Choosing moments to bound the energy of a 12-site piece of the square lattice in the Hubbard model

The sites, with one orbital each, lie on a square grid:

 1   2   3
 4   5   6
 7   8   9  10
        11  12

The 16 nearest-neighbour bonds are 1–2–3, 4–5–6, 7–8–9–10, 11–12, 1–4, 2–5, 3–6, 4–7, 5–8, 6–9, 9–11 and 10–12. The Hamiltonian is H = −t Σ hᵢⱼ + U Σ nᵢ↑nᵢ↓, where hᵢⱼ = Σσ (c†ᵢσ cⱼσ + h.c.) hops along a bond. Here t = 1 and U = 8, so energies are in units of t.

E₀ is the lowest energy of this finite lattice model with six electrons. Which of 11 families of constraints raise a lower bound on it most?

Bounds are rounded outwards (lower ones down, upper ones up), and in the table of candidates, shares between 1.5% and 2% are rounded down. Unless stated otherwise, gaps and percentages come from the printed numbers.

The one-electron levels are ±2.912, ±2.078, ±1.414, ±1.096 and 0 (four times), so six free electrons close a shell below a gap of 0.318, at a total of −12.81. With the interaction, the best determinant found, with Sᶻ = 1, gives E₀ ≤ −8.495, and a Lanczos vector of spin 1 over 48,400 determinants gives E₀ ≤ −10.167. Their difference, 1.672, serves as the correlation energy.

A ground state makes the matrix ⟨A†B⟩ positive semidefinite for A, B in any list of operators, and has ⟨A†(Σnᵢ − 6)⟩ = 0, so the least ⟨H⟩ under these conditions is a lower bound. The first list has 1, cᵢσ, nᵢ, nᵢ↑nᵢ↓, cᵢ↑cᵢ↓, the spins Sᵢ and their adjoints. Averaging over spin rotations and the four permutations of the sites that preserve H leaves 257 unknown moments, and the bound is −12.809, which up to rounding is no better than dropping the interaction. No state has the optimal moments found. They make site 9 empty, single and double with probabilities p₀ = 0.336, p₁ = 0.664 and p₂ = 0.000, for which Cauchy–Schwarz limits √(⟨h₆₉⟩² + ⟨h₈₉⟩² + ⟨h₉,₁₀⟩² + ⟨h₉,₁₁⟩²) to √(8p₁)(√p₀ + √p₂) = 1.34, yet they have √(0.629² + 0.629² + 0.963² + 0.963²) = 1.63.

At site 2 the equations of motion are
  [c₂↑, H] = −c₁↑ − c₃↑ − c₅↑ + 8n₂↓c₂↑,
  [n₂↓c₂↑, H] = 8n₂↓c₂↑ − (n₂↓c₁↑ − S⁻₂c₁↓ + c†₁↓c₂↑c₂↓) − (n₂↓c₃↑ − S⁻₂c₃↓ + c†₃↓c₂↑c₂↓) − (n₂↓c₅↑ − S⁻₂c₅↓ + c†₅↓c₂↑c₂↓).
They suggest some of these 11 candidates, each taken together with adjoints, spin-rotated images and i ↔ j:
- Hubbard operators: nᵢ↓cᵢ↑ on the 12 sites
- singlet pairs: cᵢ↑cⱼ↓ − cᵢ↓cⱼ↑ on the 16 bonds
- triplet pairs: cᵢ↑cⱼ↑ on the 16 bonds
- spin-dressed electrons: Sᶻᵢcⱼ↑ + S⁻ᵢcⱼ↓ on the 16 bonds
- charge-dressed electrons: nᵢcⱼ↑ on the 16 bonds
- pair-dressed holes: c†ⱼ↓cᵢ↑cᵢ↓ on the 16 bonds
- assisted hops: Σσ (nᵢ,−σ − ½)c†ᵢσ cⱼσ on the 16 bonds
- distant pair dressings: c†ₖ↓cᵢ↑cᵢ↓ on the 20 pairs i, k two bonds apart
- two-site density matrices: ρ ⪰ 0 on the 16 bonds
- three-site density matrices: ρ ⪰ 0 on the 30 connected triples
- stationarity conditions: ⟨[H, A†B]⟩ = 0, true of any eigenstate, for A and B of the form cᵢ↑ or nᵢ↓cᵢ↑

Each round tries every candidate left. The table gives the share of the remaining gap that it closes, and the best is kept. A row ends when its family is kept, and too large means over 3500 moments. We stop after six rounds. Figures for sets whose bounds aren't printed use unrounded values.

candidate | round 1 | round 2 | round 3 | round 4 | round 5 | round 6
Hubbard operators | 46%
singlet pairs | 0% | 0% | 0% | <0.1% | <0.1% | 0%
triplet pairs | 0% | 0% | 0% | 0% | 0% | 0%
spin-dressed electrons | 0% | 57%
charge-dressed electrons | 0% | 35% | 17% | 9%
pair-dressed holes | 27% | 5% | 5% | 8% | 8%
assisted hops | 18% | 28% | 4% | 4% | 1.7% | 1%
distant pair dressings | 14% | 5% | 3% | 4% | 6% | too large
two-site density matrices | 4% | 2% | 4% | 0% | 0% | 0%
three-site density matrices | 39% | 33% | 18%
stationarity conditions | 0% | 6% | 1% | 5% | 3% | 4%

round | added | moments | largest block | seconds for the kept set | E₀ ≥ | gap/correlation energy
1 | Hubbard operators | 358 | 16 | 0.1 | −11.586 | 85%
2 | spin-dressed electrons | 819 | 32 | 0.6 | −10.782 | 37%
3 | three-site density matrices | 1656 | 32 | 3.0 | −10.673 | 30%
4 | charge-dressed electrons | 2217 | 48 | 9.3 | −10.627 | 28%
5 | pair-dressed holes | 3039 | 64 | 14 | −10.590 | 25%
6 | stationarity conditions | 3039 | 64 | 17 | −10.572 | 24%

The spin-dressed electrons work together with the Hubbard operators: they raise the bound by under 0.001 in round 1, but by 0.804 in round 2. Once the spin-dressed electrons are in, the gain from charge-dressed electrons falls from 0.489 to 0.103. Leaving one family out of the final set multiplies its gap by 1.21 (Hubbard operators), 1.47 (spin-dressed electrons), 1.12 (three-site density matrices), 1.11 (charge-dressed electrons), 1.10 (pair-dressed holes) and 1.04 (stationarity conditions).

Here are some uncertified moments of the optima found, beside the symmetry-averaged trial state's. Spin correlations are left out where the energy needn't fix them yet.

moment | round 1 | round 2 | round 6 | trial state
⟨n₁⟩ | 0.518 | 0.472 | 0.464 | 0.525
⟨n₂⟩ | 0.542 | 0.522 | 0.526 | 0.500
⟨n₃⟩ | 0.489 | 0.497 | 0.501 | 0.454
⟨n₅⟩ | 0.465 | 0.497 | 0.500 | 0.499
⟨n₆⟩ | 0.535 | 0.521 | 0.517 | 0.502
⟨n₁↑n₁↓⟩ | 0.002 | 0.003 | 0.004 | 0.006
⟨n₂↑n₂↓⟩ | 0.003 | 0.009 | 0.010 | 0.010
⟨n₃↑n₃↓⟩ | 0.001 | 0.004 | 0.005 | 0.004
⟨n₅↑n₅↓⟩ | 0.008 | 0.011 | 0.013 | 0.014
⟨n₆↑n₆↓⟩ | 0.003 | 0.007 | 0.008 | 0.009
⟨h₁₂⟩ | 0.819 | 0.743 | 0.731 | 0.724
⟨h₂₃⟩ | 0.809 | 0.756 | 0.757 | 0.649
⟨h₂₅⟩ | 0.598 | 0.629 | 0.626 | 0.612
⟨h₃₆⟩ | 0.833 | 0.799 | 0.793 | 0.743
⟨h₅₆⟩ | 0.646 | 0.627 | 0.616 | 0.618
⟨S₁·S₂⟩ | – | −0.036 | −0.036 | −0.048
⟨S₂·S₃⟩ | – | −0.057 | −0.055 | −0.031
⟨S₂·S₅⟩ | – | −0.070 | −0.066 | −0.058
⟨S₃·S₆⟩ | – | −0.044 | −0.043 | −0.036

The mean occupations per one-electron orbital, each rounded on its own, are:

level | round 1 | round 2 | round 6 | trial state
−2.912 | 1.808 | 1.856 | 1.809 | 1.792
−2.078 | 1.635 | 1.710 | 1.738 | 1.735
−1.414 | 1.369 | 1.270 | 1.302 | 0.985
−1.096 | 1.147 | 0.767 | 0.719 | 0.956
0.000 | 0.010 | 0.079 | 0.085 | 0.099
1.096 | 0.0003 | 0.028 | 0.029 | 0.046
1.414 | 0.001 | 0.020 | 0.025 | 0.033
2.078 | 0.001 | 0.017 | 0.022 | 0.032
2.912 | 0.0003 | 0.013 | 0.014 | 0.024

With the multipliers checked in interval arithmetic, the families kept give −10.572 ≤ E₀ ≤ −10.167. For other values of U, here is the bracket with the first list and Hubbard operators, and the share of it that one more family closes.

U | −8 | −2 | 1 | 2 | 4 | 16
E₀ ≤ | −27.546 | −14.921 | −12.109 | −11.581 | −10.870 | −9.665
E₀ ≥ | −28.548 | −15.400 | −12.306 | −12.066 | −11.806 | −11.436
singlet pairs | 0% | 0% | 0% | 0% | 0% | 0%
triplet pairs | 0% | 0% | 0% | 0% | 0% | 0%
spin-dressed electrons | 21% | 35% | 60% | 56% | 55% | 59%
charge-dressed electrons | 45% | 39% | 42% | 36% | 33% | 36%
pair-dressed holes | 14% | 8% | 18% | 13% | 9% | 2%
assisted hops | 0% | 0.2% | 4% | 11% | 20% | 38%
distant pair dressings | 11% | 14% | 20% | 15% | 10% | 2%
two-site density matrices | 10% | 7% | 6% | 5% | 4% | 2%
three-site density matrices | 28% | 17% | 32% | 32% | 34% | 32%
stationarity conditions | 2% | 1% | 3% | 3% | 4% | 5%